Cutting a 16-site piece of the square lattice into fragments: lower bounds in the Hubbard model

The sites, with one orbital each, lie on a square grid:

     1   2   3   4   5
 6   7   8   9  10  11  12
13  14              15  16

The 21 nearest-neighbour bonds are 1–2–3–4–5, 6–7–…–12, 13–14, 15–16, 1–7, 2–8, 3–9, 4–10, 5–11, 6–13, 7–14, 11–15 and 12–16. The Hamiltonian is H = −t Σ hᵢⱼ + U Σ nᵢ↑nᵢ↓, where hᵢⱼ = Σσ (c†ᵢσ cⱼσ + h.c.) hops along a bond. Here t = 1 and U = 3, so energies are in units of t.

We bound E₀, the lowest energy of this finite lattice model with 15 electrons, using interacting pieces of at most six sites.

Bounds are rounded outwards (lower ones down, upper ones up, after a tiny safety margin that can shift even round values), unless marked “about”. Gaps and percentages come from the printed numbers.

From above, the best determinant found gives −11.558 and a matrix-product state of bond dimension 200 gives E₀ ≤ −12.784, with a hopping energy of −18.0. For a lower bound, put xᵢ = nᵢ − 1 and qᵢ = xᵢ²/2. Since Σxᵢ = −1, the on-site terms equal 3Σqᵢ − 1.5, and any multiple μ(Σxᵢ + 1) can be subtracted. If H is cut into pieces, E₀ is at least the sum of their lowest eigenvalues, each taken over all electron numbers N and spins S (Anderson's bound).

Start with the bonds. Each term is shared equally among those of the 21 pieces that contain it. Here μ = −2.4, which leaves a constant of 0.9. Like pieces share a row.

piece | how many | N, S | energy ≥
−h₁₂ + 1.5q₁ + q₂ + 1.2x₁ + 0.8x₂ | 2 | 2, 0 | −1.492
−h₁₇ + 1.5q₁ + 0.75q₇ + 1.2x₁ + 0.6x₇ | 6 | 2, 0 | −1.565
−h₂₃ + q₂ + q₃ + 0.8(x₂ + x₃) | 7 | 2, 0 | −1.562
−h₆,₁₃ + 1.5(q₆ + q₁₃) + 1.2(x₆ + x₁₃) | 4 | 1, 1/2 | −1.451
−h₇₈ + 0.75q₇ + q₈ + 0.6x₇ + 0.8x₈ | 2 | 2, 0 | −1.617

So E₀ ≥ 0.9 − 2×1.492 − 6×1.565 − 7×1.562 − 4×1.451 − 2×1.617 = −31.446. The pieces' ground states disagree: ⟨q₆⟩ is 0.196 in {6, 7} but 0.250 in {6, 13} (the symmetry-averaged trial state has 0.104). Moving a little of a term to the piece where it contributes the higher energy raises the sum.

The next table tunes the shares, then adds a free-electron piece that spans the whole graph (its minimum is −Σ|one-electron levels|), and then lets overlapping pieces trade terms Sᵢ·Sⱼ, xᵢxⱼ and longer hops that cancel in the sum. Each entry has its own tuned μ.

pieces | how many | sites in each | equal | tuned | free piece | trades | gap/hopping energy | seconds
bonds | 21 | 2 | −31.27 | −31.08 | −18.66 | −18.66 | 33% | 1.0
stars (a site and its neighbours) | 16 | 3–5 | −19.10 | −17.02 | −16.35 | −16.19 | 19% | 2.7
connected triples | 38 | 3 | −22.31 | −21.32 | −17.45 | −17.26 | 25% | 3.6
squares | 6 | 4 | −16.80 | −16.75 | −15.73 | −15.69 | 16% | 0.9
connected sets of four | 62 | 4 | −21.41 | −15.51 | −15.38 | −15.06 | 13% | 20
fused squares (joined in pairs where they share a bond) | 5 | 4–6 | −15.35 | −14.67 | −14.63 | −14.47 | 9.4% | 7.9

For the fused squares, the three steps remove 27%, 2% and 6% of the equal shares' gap. Without the free piece, the tuned bonds and connected triples do worse than simply dropping U, which gives about −20.22.

Here is a whole certificate on the fused squares, with the shares from the column “tuned” rounded. Here μ = −0.9, which leaves a constant of −0.6. Copies are images under the symmetries of H. A piece's slack is its mean in the symmetry-averaged trial state less its bound.

piece | copies | N, S | energy ≥ | slack
−(h₁₂ + h₁₇ + h₇₈) − 0.5(h₂₃ + h₈₉) − 0.8h₂₈ − 0.2h₃₉ + 3q₁ + 2.3q₂ + 0.5(q₃ + q₉) + 2.2q₇ + 2.4q₈ + 0.9x₁ + 0.7(x₂ + x₈) + 0.3(x₃ + x₉) + 0.5x₇ | 2 | 6, 0 | −3.373 | 0.500
−0.5(h₂₃ + h₃₄ + h₈₉ + h₉,₁₀) − 0.2(h₂₈ + h₄,₁₀) − 0.6h₃₉ + 0.7(q₂ + q₄) + 2(q₃ + q₉) + 0.6(q₈ + q₁₀) + 0.2(x₂ + x₄ + x₈ + x₁₀) + 0.3(x₃ + x₉) | 1 | 6, 0 | −2.012 | 0.367
−(h₆₇ + h₆,₁₃ + h₇,₁₄ + h₁₃,₁₄) + 3(q₆ + q₁₃ + q₁₄) + 0.8q₇ + 0.9(x₆ + x₁₃ + x₁₄) + 0.4x₇ | 2 | 3, 1/2 | −2.695 | 0.298

So E₀ ≥ −0.6 − 2×3.373 − 2.012 − 2×2.695 = −14.748. The slacks of all copies add up to 1.963, which is this certificate's gap up to rounding, and 51% of that lies in the piece on {1, 2, 3, 7, 8, 9} and its image. The best entry in the table of all the cuts gives −14.47 ≤ E₀ ≤ −12.784.